Closed-walk bounds for the Γ-matrix Kitaev model on a five-coordinated tetragonal net, K = (1, 1, 1)

Spins 3/2, each with five anticommuting Hermitian matrices Γ that square to 1, sit on an infinite five-coordinated tetragonal net. Its 3D cell has eight sites (A1 to A8), and A4(1,0,1) is A4 shifted by (1,0,1) cells. Each cell's 20 bonds form three symmetry classes:
class 1, K₁ = 1: A1–A4(1,0,1), A2–A6(0,0,−1), A3–A7(0,0,1), A5–A8(1,0,−1) (making dimers)
class 2, K₂ = 1: A1–A3, A1–A6(0,1,0), A2–A4(1,0,0), A2–A5, A3–A8(0,1,0), A4–A7, A5–A7(1,0,0), A6–A8 (making squares)
class 3, K₃ = 1: A1–A2, A1–A7, A2–A8, A3–A4, A3–A5(−1,1,0), A4–A6(−1,1,0), A5–A6, A7–A8 (making squares)
A site uses a different Γ for each of its bonds in H = Σ K ΓᵢΓⱼ. Bound the ground-state energy per site, e, without assuming a flux sector.

Bounds are rounded outwards (lower ones down, upper ones up), and any percentage after “over” down. Gaps come from the printed bounds.

Kitaev's mapping turns H into free Majorana fermions with conserved bond signs uᵢⱼ = −uⱼᵢ = ±1. For the best signs, e = −⟨|ε|⟩/2, averaged over the eigenvalues ε of Mᵢⱼ = iKuᵢⱼ. Row sums show |ε| ≤ 5. The moments μₙ = ⟨εⁿ⟩ count closed walks, and odd loops cancel against their reverses. Let w₁, w₂, w₃ be the mean product of iu around these loops, from −1 (π flux) to 1:
w₁: A1–A3–A4–A7, four squares a cell
w₂: A1–A2–A8–A7, two squares a cell
w₃: A1–A3–A8(0,1,0)–A6(0,1,0), two squares a cell
With ΣK² = 5 at A1,
  μ₂ = 5
  μ₄ = 45 + 4w₁ + 2w₂ + 2w₃
  μ₆ = 485 + 96w₁ + 48w₂ + 48w₃ + 60v
where −1 ≤ v ≤ 1 averages the 40 further loops a cell that 6 steps can trace.

Cauchy–Schwarz gives e ≥ −√μ₂/2 ≥ −1.1181. An even polynomial that touches t = |ε| from above at 2 and 3 uses more:
  1116 + 583t² − 32t⁴ + t⁶ − 1500t = (t − 2)²(t − 3)²(31 + 10t + t²) ≥ 0.
Averaging gives 1500⟨|ε|⟩ ≤ 3076 − 32w₁ − 16w₂ − 16w₃ + 60v, which is at most 3200, at w₁ = −1, w₂ = −1, w₃ = −1 and v = 1. So e ≥ −16/15 > −1.0667.

For a trial sector, take u = 1 along each bond as listed, but −1 on A1–A4(1,0,1), A1–A3, A5–A7(1,0,0), A3–A4 and A7–A8, repeated in every cell. Then w₁ = −1, w₂ = −1 and w₃ = −1, and this sector has μ₄ = 37 and μ₆ = 329. Hölder's inequality gives e ≤ −√(μ₂³/μ₄)/2 ≤ −0.9190, and polynomials under |ε| of degree 8 and 32 give −1.0065 and −1.0436. An uncertified band sum is −1.0442.

Any even polynomial above |ε| on [0, 5] bounds e from below once every loop is given its worst flux. A linear program picks one of each degree, and Sturm's theorem checks it. The last two columns describe the uncertified optimum, and like the gap they use the loop relations.
degree | loop types | e ≥ | with loop relations | relative gap to −1.0436 | touches at t | w₁, w₂, w₃
2 | 0 | −1.1181 | −1.1181 | 7.1% | 2.2 | –
4 | 3 | −1.0911 | −1.0911 | 4.6% | 2.1, 5.0 | −1, −1, −1
6 | 8 | −1.0641 | −1.0541 | 1.0% | 1.5, 3.1 | −1, −1, −1
8 | 46 | −1.0641 | −1.0516 | 0.77% | 1.5, 3.0, 5.0 | −1, −1, −1
10 | 373 | −1.0641 | −1.0472 | 0.34% | 1.3, 2.6, 3.4 | −1, −1, −1
The 9100 loop relations at degree 10 are among the linear inequalities that follow when two loops' signs fix that of a third.

The best lower bound is the table's entry for degree 10 with loop relations, from a separate polynomial that isn't printed. So −1.0472 ≤ e ≤ −1.0436. At degree 10 with the loop relations, w₁ ≥ −0.82 would force e ≥ −1.0434, so over 91% of those squares have π flux; and w₂ ≥ −0.71 would force e ≥ −1.0435, so over 85% of those squares have π flux; and w₃ ≥ −0.73 would force e ≥ −1.0435, so over 86% of those squares have π flux.